NH₄¹⁰⁺ as a centred square: a lower bound from the local energy of a combination of Slater functions

An electron moves around these fixed nuclei, with positions (x, y, z) in bohr:
  1: charge 7 at (0, 0, 0)
  2: charge 1 at (0.24, 0, 0)
  3: charge 1 at (0, 0.24, 0)
  4: charge 1 at (−0.24, 0, 0)
  5: charge 1 at (0, −0.24, 0)
E is the ground-state energy. In atomic units, without the constant repulsion between the nuclei, H = −∇²/2 + V, where V is the sum over the nuclei of −(charge)/(distance from the nucleus). Write Δ for ∇².
A variational calculation with many Gaussians gives E ≈ −39.904 (computed). The task is to prove a lower bound without a basis set.

Terms that are alike share a coefficient, and are written as sums:
  Σ is over all the nuclei
  Σ_A is over nucleus 1
  Σ_B is over nuclei 2, 3, 4 and 5
  Σ_K is over the pairs (1, 2), (1, 3), (1, 4) and (1, 5), 0.24 apart
  Σ_L is over the pairs (2, 3), (2, 5), (3, 4) and (4, 5), 0.34 apart
  Σ_T is over the triples (1, 2, 3), (1, 2, 5), (1, 3, 4) and (1, 4, 5)
Inside a sum, a, b and d are the electron's distances from the first, second and third nucleus. So |∇a| = 1 and Δa = 2/a, and c = ∇a·∇b is the cosine of the angle between the directions to the two nuclei. Also r² = x² + y² + z².

For a positive function P, which may have cusps but no kink across a surface, the local energy of φ = P is
  W = Hφ/φ = V − ΔP/(2P).
For any state ψ, integration by parts gives ⟨ψ|H − W|ψ⟩ = ∫|∇ψ − ψ∇φ/φ|²/2 ≥ 0, so E ≥ inf W (Barta's inequality). If P is a linear combination of fixed functions, W ≥ a given bound is one linear constraint on the coefficients for each point, so the best bound comes from linear programs, and needs no integrals. Only a few constraints are active. Adding a multiple of f to P changes W at the rate ((V − W)f − Δf/2)/P. The sum of these rates, weighted by the active constraints' Lagrange multipliers, is the rate at which the best bound starts to change, so it gives the coefficient's sign. The exception is an f that outgrows P far away, as a negative coefficient would then make P negative. Limits are for ε → 0⁺. Where W diverges, the constraint is that its leading coefficient is not negative, and the rates are those of that coefficient. The rates use the printed coefficients. Multipliers and optimized values are only computed. The multipliers add up to 1, apart from those where W diverges, and negligible ones are left out. “Proved” means that P > 0 and W ≥ the bound were verified for all configurations by interval arithmetic on boxes, with 1/r as a coordinate far away, and with each pole bounded through its coefficient. Proved bounds are rounded down, and the gaps and their percentages come from the bounds and E as printed.

Far away, W tends to −k²/2 if P falls off as exp(−kr), so the bound can only approach E if k ≤ √(−2E) ≈ 8.93. Start with equal orbitals on all the nuclei, P = Σ(exp(−7.8a)). At a nucleus, W has a pole with coefficient 7.8/P minus the charge. For one nucleus of each kind:
  nucleus 1: P ≈ 1.615, coefficient −2.170
  nucleus 2: P ≈ 1.319, coefficient 4.914
A negative pole leaves W unbounded below, so this gives no bound.

Each new term comes from a scan of simple ones, with exponents and constants sized from the variational calculation. Every candidate in turn is added, with all the coefficients roughly optimized, and is set aside if that fails or makes them very large. One of the rest is picked by how close its bound comes to the computed E, with a penalty for a long formula. The other candidates shown are sampled afterwards, favouring those that gain, but leaving out any that beat it or nearly tie. Pairs of the candidates shown are tried too, though some may be skipped. A pair is kept only if it looks clearly better than those tried that include the term picked and have no tiny coefficient. The search also tries dropping a term that it added earlier. These tries are reported only when they are adopted.

Round 1. About 70 candidates are tried for a term βf, including these:
  f = Σ_L(exp(−6.24a − 1.56b) + exp(−1.56a − 6.24b)), Δf = Σ_L((−12.48/a − 3.12/b + 2.4336(17 + 8c)) exp(−6.24a − 1.56b) + (−3.12/a − 12.48/b + 2.4336(17 + 8c)) exp(−1.56a − 6.24b)).
  f = Σ_B(exp(−7.8a)), Δf = Σ_B((60.84 − 15.6/a) exp(−7.8a)).
  f = Σ_B(a² exp(−7.8a)), Δf = Σ_B((6 − 46.8a + 60.84a²) exp(−7.8a)). It outgrows P far away, so β ≥ 0.
  f = Σ_B(exp(−15a)), Δf = Σ_B((225 − 30/a) exp(−15a)).
  f = Σ_K(exp(−3.9a − 7.8b)), Δf = Σ_K((−7.8/a − 15.6/b + 15.21(5 + 4c)) exp(−3.9a − 7.8b)).
  f = Σ_K(b² exp(−7.8a)), Δf = Σ_K((6 − 15.6b²/a + 60.84b² − 31.2bc) exp(−7.8a)). It outgrows P far away, so β ≥ 0.
With all the coefficients optimized again:
  f | best β | bound
  Σ_L(exp(−6.24a − 1.56b) + exp(−1.56a − 6.24b)) | −0.42 | −57
  Σ_B(exp(−7.8a)) | −0.94 | −44
  Σ_B(a² exp(−7.8a)) | no bound
  Σ_B(exp(−15a)) | no bound
  Σ_K(exp(−3.9a − 7.8b)) | −1.8 | −134
  Σ_K(b² exp(−7.8a)) | 91 | −70
Keep Σ_B(exp(−7.8a)), so that P = Σ(exp(−7.8a)) + β Σ_B(exp(−7.8a)).
With β = −0.94, E ≥ −44.3 is proved, which leaves a gap of 4.4 to the computed E.
At the optimum, the active constraint is:
  (1) (0, 0.136, 0), 0.10 from nucleus 3: multiplier 1

Round 2. About 70 candidates are tried for a term γf, including these:
  f = Σ_K(exp(−3.9a − 3.9b)), Δf = Σ_K((−7.8/a − 7.8/b + 30.42(1 + c)) exp(−3.9a − 3.9b)).
  f = r² exp(−7.8√(0.03 + r²)), Δf = (6 + 60.84r⁴/(0.03 + r²) + 7.8r⁴/((0.03 + r²)√(0.03 + r²)) − 54.6r²/√(0.03 + r²)) exp(−7.8√(0.03 + r²)). It outgrows P far away, so γ ≥ 0.
  f = Σ_K((a + b) exp(−3.9a − 3.9b)), Δf = Σ_K((2/a − 7.8(a + b)/a + 2/b − 7.8(a + b)/b − 15.6(1 + c) + 30.42(1 + c)(a + b)) exp(−3.9a − 3.9b)). It outgrows P far away, so γ ≥ 0.
  f = Σ_B(a exp(−15a)), Δf = Σ_B((2/a − 60 + 225a) exp(−15a)).
  f = Σ_K(exp(−7.8b)/(0.5 + a)), Δf = Σ_K((−15.6/(b(0.5 + a)) + 60.84/(0.5 + a) − 2/(a(0.5 + a)²) + 15.6c/(0.5 + a)² + 2/(0.5 + a)³) exp(−7.8b)).
  f = Σ_K(b exp(−7.8a)), Δf = Σ_K((2/b − 15.6b/a + 60.84b − 15.6c) exp(−7.8a)). It outgrows P far away, so γ ≥ 0.
  f = Σ_K(exp(−7.8a)/(0.5 + b)), Δf = Σ_K((−15.6/(a(0.5 + b)) + 60.84/(0.5 + b) − 2/(b(0.5 + b)²) + 15.6c/(0.5 + b)² + 2/(0.5 + b)³) exp(−7.8a)).
With all the coefficients optimized again:
  f | rate at (1) | best γ | bound
  Σ_K(exp(−3.9a − 3.9b)) | 26 | 0.12 | −41.4
  r² exp(−7.8√(0.03 + r²)) | −0.71 | no gain (meaning under about 1% of what is left to gain)
  Σ_K((a + b) exp(−3.9a − 3.9b)) | −11 | no gain
  Σ_B(a exp(−15a)) | 2.0 | 0.20 | −43.8
  Σ_K(exp(−7.8b)/(0.5 + a)) | 37 | 0.11 | −41.8
  Σ_K(b exp(−7.8a)) | −10 | no gain
  Σ_K(exp(−7.8a)/(0.5 + b)) | 27 | 0.28 | −42.7
Keep Σ_K(exp(−3.9a − 3.9b)), so that P = Σ(exp(−7.8a)) + β Σ_B(exp(−7.8a)) + γ Σ_K(exp(−3.9a − 3.9b)).
With γ = 0.12 and β = −0.992, E ≥ −41.48 is proved, which leaves a gap of 1.6.
At the optimum, the active constraints are:
  (1) (0.071, 0.074, 0), 0.10 from nucleus 1: multiplier 0.66
  (2) (0.11, 0.01, 0), 0.11 from nucleus 1: multiplier 0.34
  (3) (0.24 + ε, 0, 0), on nucleus 2: the coefficient of 1/ε in W, multiplier 1.4

Round 3. So far k = 7.8. Try other values in P = Σ(exp(−ka)) + β Σ_B(exp(−ka)) + γ Σ_K(exp(−0.5ka − 0.5kb)), optimizing the coefficients for each:
  k = 6.4: −49.39
  k = 7.1: −45.06
  k = 7.7: −41.74
  k = 7.8: −41.45
  k = 8.3: −41.20
  k = 8.9: −42.91
Keep k = 8.3, so that P = Σ(exp(−8.3a)) + β Σ_B(exp(−8.3a)) + γ Σ_K(exp(−4.15a − 4.15b)).
With γ = 0.16 and β = −1.001, E ≥ −41.23 is proved, which leaves a gap of 1.3.

Round 4. About 70 candidates are tried for a term δf, including these:
  f = Σ_K((a + b)² exp(−4.15a − 4.15b)), Δf = Σ_K((4(a + b)/a − 8.3(a + b)²/a + 4(a + b)/b − 8.3(a + b)²/b + 4(1 + c) − 33.2(1 + c)(a + b) + 34.445(1 + c)(a + b)²) exp(−4.15a − 4.15b)). It outgrows P far away, so δ ≥ 0.
  f = Σ_K(exp(−4.15a − 4.15b)/(a + b)), Δf = Σ_K((−8.3/(a(a + b)) − 8.3/(b(a + b)) + 34.445(1 + c)/(a + b) − 2/(a(a + b)²) − 2/(b(a + b)²) + 16.6(1 + c)/(a + b)² + 4(1 + c)/(a + b)³) exp(−4.15a − 4.15b)).
  f = Σ_K(ab exp(−7.5a − 7.5b)), Δf = Σ_K((2a/b + 2b/a − 15a(2 + c) − 15b(2 + c) + 2c + 112.5ab(1 + c)) exp(−7.5a − 7.5b)).
  f = exp(−8.3√(0.03 + r²)), Δf = (68.89r²/(0.03 + r²) + 8.3r²/((0.03 + r²)√(0.03 + r²)) − 24.9/√(0.03 + r²)) exp(−8.3√(0.03 + r²)).
  f = Σ_K(a exp(−8.3b)), Δf = Σ_K((2/a − 16.6a/b + 68.89a − 16.6c) exp(−8.3b)). It outgrows P far away, so δ ≥ 0.
  f = exp(−15√(0.1 + r²)), Δf = (225r²/(0.1 + r²) + 15r²/((0.1 + r²)√(0.1 + r²)) − 45/√(0.1 + r²)) exp(−15√(0.1 + r²)).
With all the coefficients optimized again:
  f | best δ | bound
  Σ_K((a + b)² exp(−4.15a − 4.15b)) | no gain
  Σ_K(exp(−4.15a − 4.15b)/(a + b)) | −0.0044 | −41.03
  Σ_K(ab exp(−7.5a − 7.5b)) | 2.0 | −40.85
  exp(−8.3√(0.03 + r²)) | 0.29 | −40.33
  Σ_K(a exp(−8.3b)) | no gain
  exp(−15√(0.1 + r²)) | 4.3 | −40.40
Keep exp(−8.3√(0.03 + r²)), so that P = Σ(exp(−8.3a)) + β Σ_B(exp(−8.3a)) + γ Σ_K(exp(−4.15a − 4.15b)) + δ exp(−8.3√(0.03 + r²)).
With δ = 0.3, γ = 0.1527 and β = −0.997, E ≥ −40.35 is proved, which leaves a gap of 0.45.
At the optimum, the active constraints are:
  (1) (0.13, 0.13, 0), 0.17 from nuclei 2 and 3: multiplier 0.68
  (2) (0, 0, 0.07), 0.070 from nucleus 1: multiplier 0.31
  (3) (0, 0.256, 0), 0.016 from nucleus 3: multiplier 0.01

Round 5. About 70 candidates are tried for a term ηf, including these:
  f = z² exp(−8.3√(0.1 + r²))/(0.1 + r²), Δf = (2/(0.1 + r²) − 58.1z²/((0.1 + r²)√(0.1 + r²)) − 14z²/(0.1 + r²)² + 68.89r²z²/(0.1 + r²)² + 41.5r²z²/((0.1 + r²)²√(0.1 + r²)) + 8r²z²/(0.1 + r²)³) exp(−8.3√(0.1 + r²)).
  f = Σ_A(exp(−15a)), Δf = Σ_A((225 − 30/a) exp(−15a)).
  f = Σ_T((a + b + d) exp(−2.8a − 2.8b − 2.8d)).
  f = Σ_L(exp(−8.3a − 4.15b) + exp(−4.15a − 8.3b)), Δf = Σ_L((−16.6/a − 8.3/b + 17.2225(5 + 4c)) exp(−8.3a − 4.15b) + (−8.3/a − 16.6/b + 17.2225(5 + 4c)) exp(−4.15a − 8.3b)).
  f = Σ_A(a exp(−8.3a)), Δf = Σ_A((2/a − 33.2 + 68.89a) exp(−8.3a)). It outgrows P far away, so η ≥ 0.
With all the coefficients optimized again:
  f | rates at (1), (2), (3) | weighted sum | best η | bound
  z² exp(−8.3√(0.1 + r²))/(0.1 + r²) | −1.0, −0.52, −0.91 | −0.85 | −0.16 | −40.19
  Σ_A(exp(−15a)) | −8.1, 12, −11 | −1.9 | −0.048 | −40.26
  Σ_T((a + b + d) exp(−2.8a − 2.8b − 2.8d)) | 2.6, −28, 5.7 | −6.9 | −0.019 | −40.25
  Σ_L(exp(−8.3a − 4.15b) + exp(−4.15a − 8.3b)) | 24, −32, 790 | 14 | 0.014 | −40.18
  Σ_A(a exp(−8.3a)) | 1.3, −3.8, −5.7 | −0.35 | no gain
Keep Σ_L(exp(−8.3a − 4.15b) + exp(−4.15a − 8.3b)), so that P = Σ(exp(−8.3a)) + β Σ_B(exp(−8.3a)) + γ Σ_K(exp(−4.15a − 4.15b)) + δ exp(−8.3√(0.03 + r²)) + η Σ_L(exp(−8.3a − 4.15b) + exp(−4.15a − 8.3b)).
With η = 0.013, δ = 0.32, γ = 0.134 and β = −0.9992, E ≥ −40.19 is proved, which leaves a gap of 0.29.
At the optimum, the active constraints are:
  (1) (0.162, 0, 0.097), 0.12 from nucleus 2: multiplier 0.634
  (2) (0, 0, 0.07), 0.070 from nucleus 1: multiplier 0.32
  (3) (0, 0.31, 0), 0.070 from nucleus 3: multiplier 0.04
  (4) (0.1, 0.1, 0.06), 0.15 from nucleus 1: multiplier 0.006

Round 6. About 60 candidates are tried for a term ζf, including these:
  f = Σ_K(exp(−4.15a − 4.15b)/(a + b)).
  f = Σ_K(ab exp(−10a − 10b)), Δf = Σ_K((2a/b + 2b/a − 20a(2 + c) − 20b(2 + c) + 2c + 200ab(1 + c)) exp(−10a − 10b)).
  f = z² exp(−8.3√(0.1 + r²))/(0.1 + r²).
  f = Σ_L((a − b) exp(−8.3a) + (b − a) exp(−8.3b)), Δf = Σ_L((2/a − 16.6(a − b)/a − 2/b + 16.6(c − 1) + 68.89(a − b)) exp(−8.3a) + (−2/a + 2/b − 16.6(b − a)/b + 16.6(c − 1) + 68.89(b − a)) exp(−8.3b)).
  f = Σ_K(a exp(−8.3b)). It outgrows P far away, so ζ ≥ 0.
  f = Σ_B(a² exp(−20a)), Δf = Σ_B((6 − 120a + 400a²) exp(−20a)).
With all the coefficients optimized again:
  f | rates at (1), (2), (3), (4) | weighted sum | best ζ | bound
  Σ_K(exp(−4.15a − 4.15b)/(a + b)) | 13, −99, −6.3, −28 | −24 | −0.00034 | −40.174
  Σ_K(ab exp(−10a − 10b)) | 0.17, −0.085, 0.12, 0.20 | 0.087 | 1.4 | −40.110
  z² exp(−8.3√(0.1 + r²))/(0.1 + r²) | −0.21, −0.53, −0.90, −0.68 | −0.34 | −0.14 | −40.145
  Σ_L((a − b) exp(−8.3a) + (b − a) exp(−8.3b)) | 9.2, 9.9, −270, 21 | −1.7 | −0.0040 | −40.176
  Σ_K(a exp(−8.3b)) | −5.41, −11.3, 116, −9.55 | −2.5 | no gain
  Σ_B(a² exp(−20a)) | 0.21, −0.18, 0.28, 0.033 | 0.087 | 0.17 | −40.170
Keep Σ_K(ab exp(−10a − 10b)), so that P = Σ(exp(−8.3a)) + β Σ_B(exp(−8.3a)) + γ Σ_K(exp(−4.15a − 4.15b)) + δ exp(−8.3√(0.03 + r²)) + η Σ_L(exp(−8.3a − 4.15b) + exp(−4.15a − 8.3b)) + ζ Σ_K(ab exp(−10a − 10b)).
With ζ = 1.4, η = 0.014, δ = 0.3, γ = 0.123 and β = −0.9963, E ≥ −40.12 is proved, which leaves a gap of 0.22.
At the optimum, the active constraints are:
  (1) (0.161, 0, 0.123), 0.15 from nucleus 2: multiplier 0.77
  (2) (0.03, 0.03, 0.04), 0.058 from nucleus 1: multiplier 0.23
  (3) (ε, 0.24, 0), on nucleus 3: the coefficient of 1/ε in W, multiplier 0.5

Round 7. About 60 candidates are tried for a term κf, including these:
  f = Σ_L(exp(−10a − 10b)), Δf = Σ_L((−20/a − 20/b + 200 + 200c) exp(−10a − 10b)).
  f = Σ_K(exp(−10a − 10b)), Δf = Σ_K((−20/a − 20/b + 200 + 200c) exp(−10a − 10b)).
  f = Σ_L((a − b)² exp(−4.15a − 4.15b)), Δf = Σ_L((4(a − b)/a − 8.3(a − b)²/a − 4(a − b)/b − 8.3(a − b)²/b + 4(1 − c) + 34.445(1 + c)(a − b)²) exp(−4.15a − 4.15b)).
  f = Σ_B(exp(−20a)), Δf = Σ_B((400 − 40/a) exp(−20a)).
With all the coefficients optimized again:
  f | rates at (1), (2), (3) | weighted sum | best κ | bound
  Σ_L(exp(−10a − 10b)) | −1.5, −4.1, 2.4 | −0.90 | −0.049 | −40.072
  Σ_K(exp(−10a − 10b)) | −4.5, 3.3, 3.2 | −1.1 | −0.0038 | −40.108
  Σ_L((a − b)² exp(−4.15a − 4.15b)) | −0.54, −1.3, 2.0 | 0.29 | 0.034 | −40.105
  Σ_B(exp(−20a)) | −15, −8.7, 76 | 24 | 0.0019 | −40.086
Keep Σ_L(exp(−10a − 10b)), so that P = Σ(exp(−8.3a)) + β Σ_B(exp(−8.3a)) + γ Σ_K(exp(−4.15a − 4.15b)) + δ exp(−8.3√(0.03 + r²)) + η Σ_L(exp(−8.3a − 4.15b) + exp(−4.15a − 8.3b)) + ζ Σ_K(ab exp(−10a − 10b)) + κ Σ_L(exp(−10a − 10b)).
With κ = −0.05, ζ = 1.2, η = 0.031, δ = 0.31, γ = 0.1155 and β = −1.0012, E ≥ −40.079 is proved, which leaves a gap of 0.18.

So far, P = Σ(exp(−8.3a)) − 1.0012 Σ_B(exp(−8.3a)) + 0.1155 Σ_K(exp(−4.15a − 4.15b)) + 0.31 exp(−8.3√(0.03 + r²)) + 0.031 Σ_L(exp(−8.3a − 4.15b) + exp(−4.15a − 8.3b)) + 1.2 Σ_K(ab exp(−10a − 10b)) − 0.05 Σ_L(exp(−10a − 10b))
gives E ≥ −40.079. The gap is 0.44% of the binding energy, −E.

The search went further. Those steps are left out, as each gained little or was not proved, but they did lead to a better bound. The best one proved is E ≥ −40.058, which leaves a gap of 0.15, and comes from
  P = Σ(exp(−8.3a)) − 1.0013 Σ_B(exp(−8.3a)) + 0.124 Σ_K(exp(−4.15a − 4.15b)) + 0.285 exp(−8.3√(0.03 + r²)) + 0.028 Σ_L(exp(−8.3a − 4.15b) + exp(−4.15a − 8.3b)) + 1.43 Σ_K(ab exp(−10a − 10b)) − 0.05 Σ_L(exp(−10a − 10b)) − 0.02 Σ_B(a exp(−20a)).